Bounds on the spread of a 10σ hole in GaCl

GaCl has a bond of 2.24 Å, with z pointing from Ga to Cl. Ĥ is the Coulomb Hamiltonian of 10 electrons (38 more are frozen) in 8 orbitals: 10σ² 11σ² 5π⁴ 12σ² of Hartree–Fock (RHF) in cc-pVTZ, and the span of their 3 most occupied MP2 natural virtuals. Its rounded integrals define a finite-basis problem, not the continuum one. Energies are in eV, with totals counted from E(RHF) = −2382.880 Eh. The Fock levels are 10σ −28.35 (90% on Cl), 11σ −14.63 (59% on Cl), 5π −12.00 (96% on Cl), 12σ −9.60 (74% on Ga), 6π 8.79 and 13σ 11.74. Percentages are uncertified weights of orbitals on atoms and, below, of vectors in excitations i → a of the RHF determinant (only the largest are listed).

ψ is the lowest of 328 ¹A₁ states (in C₂v). An electron is suddenly removed from 10σ. Bound the probability F(t) that the ion is left less than t above ψ, from k Lanczos steps on the normalized hole state. Their diagonal and off-diagonal elements a_k and b_k are fixed by its first 2k energy moments (ψ comes from an untimed, verified diagonalization). Bounds are rounded outwards. Widths are taken from the printed bounds; other table entries, intermediate steps and diagnostics use unrounded values.

The 10σ spin orbital has occupation 0.9994, and its hole spreads over 616 ²A₁ states with mean a₁ = 28.520, against Koopmans' 28.35. The variance, b₁² = 5.417², is 26% 10σ 5π → 6π, 24% 11σ 5π → 6π and 22% 10σ 12σ → 13σ. By Cantelli, F(21) ≤ 5.417²/(5.417² + 7.520²) ≈ 0.342 and F(45) ≥ 16.480²/(5.417² + 16.480²) ≈ 0.902.

With a₂ = 40.290 and b₂ = 12.401, the orthonormal polynomials at t = 33 are p₁ = 4.480/5.417 = 0.8270 and p₂ = (−7.290×0.8270 − 5.417)/12.401 = −0.9230. So a line at 33 can hold at most 1/(1 + 0.8270² + 0.9230²) ≈ 0.395. It does so when the Lanczos matrix is extended to 3×3 with the diagonal element 33 − 12.401×0.8270/(−0.9230) ≈ 44.1, which gives the rounded weights 0.5876 at 24.7, 0.3944 at 33 and 0.0180 at 55.2. By the Chebyshev–Markov–Stieltjes inequalities, its weight below t, without and with that line, encloses the true one: F(33) is in [0.587, 0.983]. No gap is needed.

The chain goes on with (a, b) = (46.9, 15.8), (57.9, 24.0), …, and 32 steps take 8 ms. The table bounds F(t), and its last row the most that any cell of a fine partition of the energy axis can hold:
t | k = 1 | k = 2 | k = 4 | k = 8 | k = 16 | k = 32
21 | [0, 0.342] | [0, 0.170] | [0, 0.090] | [0, 0.041] | [0.001, 0.007] | [0.003, 0.005]
25 | [0, 0.704] | [0, 0.644] | [0.001, 0.621] | [0.009, 0.588] | [0.130, 0.534] | [0.488, 0.505]
27 | [0, 0.928] | [0.002, 0.914] | [0.104, 0.809] | [0.263, 0.696] | [0.431, 0.577] | [0.502, 0.511]
29 | [0.007, 1] | [0.173, 0.958] | [0.292, 0.910] | [0.412, 0.812] | [0.478, 0.684] | [0.506, 0.552]
31 | [0.173, 1] | [0.421, 0.972] | [0.459, 0.961] | [0.505, 0.939] | [0.525, 0.920] | [0.609, 0.884]
33 | [0.406, 1] | [0.587, 0.983] | [0.612, 0.976] | [0.663, 0.967] | [0.771, 0.951] | [0.849, 0.928]
37 | [0.710, 1] | [0.756, 0.996] | [0.820, 0.987] | [0.883, 0.977] | [0.915, 0.967] | [0.933, 0.958]
45 | [0.902, 1] | [0.907, 1] | [0.940, 0.998] | [0.953, 0.994] | [0.963, 0.988] | [0.969, 0.984]
any one line | ≤ 1 | ≤ 0.92 | ≤ 0.72 | ≤ 0.59 | ≤ 0.51 | ≤ 0.50

Diagonalization (uncertified) finds the main lines 0.49 at 24.54 (49% 10σ hole), 0.042 at 29.77 (49% 11σ 12σ → 13σ), 0.29 at 30.81 (28% 10σ hole) and 0.052 at 33.48 (24% 11σ² → 13σ). The widest interval left, at t = 31, is 0.19 eV from the line at 30.81. By k = 32, at least 50% of the 10σ hole is provably outside its strongest line.

For each hole, the same bounds on F at a window's two ends bound the weight in it:
hole | occupation | a₁ | b₁ | k | heaviest Ritz line | window | weight in it
10σ | 0.999 | 28.52 | 5.42 | 32 | 0.498 at 24.53 | 23 to 27 | [0.496, 0.505]
11σ | 0.990 | 15.04 | 4.58 | 32 | 0.920 at 13.94 | 12 to 16 | [0.920, 0.921]
5π | 0.992 | 12.37 | 4.29 | 32 | 0.951 at 11.48 | 9 to 13 | [0.951, 0.952]
12σ | 0.995 | 9.71 | 3.23 | 32 | 0.982 at 9.31 | 7 to 11 | [0.982, 0.983]